Ising network of six spins with a staggered mode

With Pauli matrices X, Y, Z, and no cut-off on the quanta, whose energy is the unit,
H = h + a†a + gV(a + a†), g = 0.3,
h = 0.5(X₁ + X₂ + X₃ + X₄ + X₅ + X₆) + Z₁Z₂ + Z₁Z₄ + Z₂Z₃ + Z₂Z₆ + Z₃Z₄ + Z₃Z₅ + Z₃Z₆ + Z₄Z₅ + Z₄Z₆,
V = Z₁ − Z₂ + Z₃ − Z₄ + Z₅ + Z₆.
Enclose the lowest energy E.

Bounds are rounded outwards (lower ones down, upper ones up). Gaps come from the printed numbers.

h has the lowest level −6.051. With |A|² = A†A, dropping |a + gV|² leaves h − 0.09V² ≥ −8.665, where
V² = 6 − 2(Z₁Z₂ − Z₁Z₃ + Z₁Z₄ − Z₁Z₅ − Z₁Z₆ + Z₂Z₃ − Z₂Z₄ + Z₂Z₅ + Z₂Z₆ + Z₃Z₄ − Z₃Z₅ − Z₃Z₆ + Z₄Z₅ + Z₄Z₆ − Z₅Z₆).
The bound ignores the commutators
C = [h, V] = −i(Y₁ − Y₂ + Y₃ − Y₄ + Y₅ + Y₆),
D = [V, C] = −2(X₁ + X₂ + X₃ + X₄ + X₅ + X₆),
C†C = 6 − 2(Y₁Y₂ − Y₁Y₃ + Y₁Y₄ − Y₁Y₅ − Y₁Y₆ + Y₂Y₃ − Y₂Y₄ + Y₂Y₅ + Y₂Y₆ + Y₃Y₄ − Y₃Y₅ − Y₃Y₆ + Y₄Y₅ + Y₄Y₆ − Y₅Y₆).

Eigenstates have ⟨[H, Va]⟩ = ⟨(C − V)a − gV²⟩ = 0. Adding cg times this and its adjoint turns the square into |a + g(1 − c)V − gcC|², and leaves h − g²[(1 + c²)V² − c(1 − c)D + c²C†C]. Its lowest level, a lower bound on E for any c, is at least −8.662 at c = 0.01, −8.661 at 0.02, −8.660 at 0.03, −8.660 at 0.05 and −8.674 at 0.1 (near the best of eleven values tried, 20 ms in all). For c = 0.03 the operator is
h − 0.090081V² + 0.002619D − 0.000081C†C = −0.540972 + 0.494762(X₁ + X₂ + X₃ + X₄ + X₅ + X₆) + 0.000162(Y₁Y₂ − Y₁Y₃ + Y₁Y₄ − Y₁Y₅ − Y₁Y₆ + Y₂Y₃ − Y₂Y₄ + Y₂Y₅ + Y₂Y₆ + Y₃Y₄ − Y₃Y₅ − Y₃Y₆ + Y₄Y₅ + Y₄Y₆ − Y₅Y₆) + 1.180162(Z₁Z₂ + Z₁Z₄ + Z₂Z₃ + Z₂Z₆ + Z₃Z₄ + Z₄Z₅ + Z₄Z₆) − 0.180162(Z₁Z₃ + Z₁Z₅ + Z₁Z₆ + Z₂Z₄ − Z₂Z₅ + Z₅Z₆) + 0.819838(Z₃Z₅ + Z₃Z₆).

The adiabatic bound works with the coordinate q = (a + a†)/2 instead. The zero-point energy of an oscillator of frequency κ gives a†a ≥ (1 − κ²)q² − (1 − κ)/2, and what is left can be minimized at each q. The lowest level of h + 0.6qV is concave in q, so it lies above its chords, and its slope is at most 3.6 in size. At q = 0, ±0.4, …, ±2.4 it is at least −6.052, −7.209, −8.474, −9.8, −11.162, −12.547, −13.946. With κ = 0.1 the worst piece is −5.622 − 3.4625q + 0.99q² − 0.45, at q ≈ 1.749, so E ≥ −9.100. A finer and wider grid gives −9.098 at κ = 0.1, and a coherent state at q = 1.7 gives E ≤ −8.616.

Ritz gives −7.101 with 1 quantum, −7.704 with 2, −8.316 with 4, −8.613 with 8 and −8.6284048 with 16. From below, E ≥ x if every 64×64 pivot Fₙ = h + n − x − (n + 1)g²VFₙ₊₁⁻¹V is positive, where a completed square shows Fₙ ≥ n/2 for large n. With that and Ritz at 30 quanta, E is in [−8.6284052, −8.6284051] (0.1 s). Relative to the shift from h's level (≈ 2.58) the gaps are 1.4% (square), 1.2% (commutator) and 18% (adiabatic).

uncertified means | h | V² | D | C†C
lowest level at c = 0 | −5.70 | 32.98 | 3.28 | 5.73
at c = 0.03 | −5.69 | 33.03 | 3.24 | 5.74
Ritz state, with ⟨a†a⟩ ≈ 3.0 | −5.65 | 33.40 | 3.01 | 6.01

As g varies, with the lower bounds on the left:
g | square | commutator (c) | adiabatic (κ) | E | coherent state
0.075 | −6.184 | −6.182 (0.1) | −6.430 (0.65) | [−6.176, −6.175] | −6.159
0.15 | −6.610 | −6.606 (0.05) | −6.978 (0.35) | [−6.586, −6.585] | −6.569
0.225 | −7.413 | −7.407 (0.05) | −7.822 (0.15) | [−7.378, −7.377] | −7.361
0.3 | −8.665 | −8.660 (0.03) | −9.098 (0.1) | [−8.629, −8.628] | −8.616
0.45 | −12.531 | −12.527 (0.02) | −12.993 (0.05) | [−12.504, −12.503] | −12.498
0.6 | −18.115 | −18.112 (0.01) | −18.594 (0) | [−18.095, −18.094] | −18.086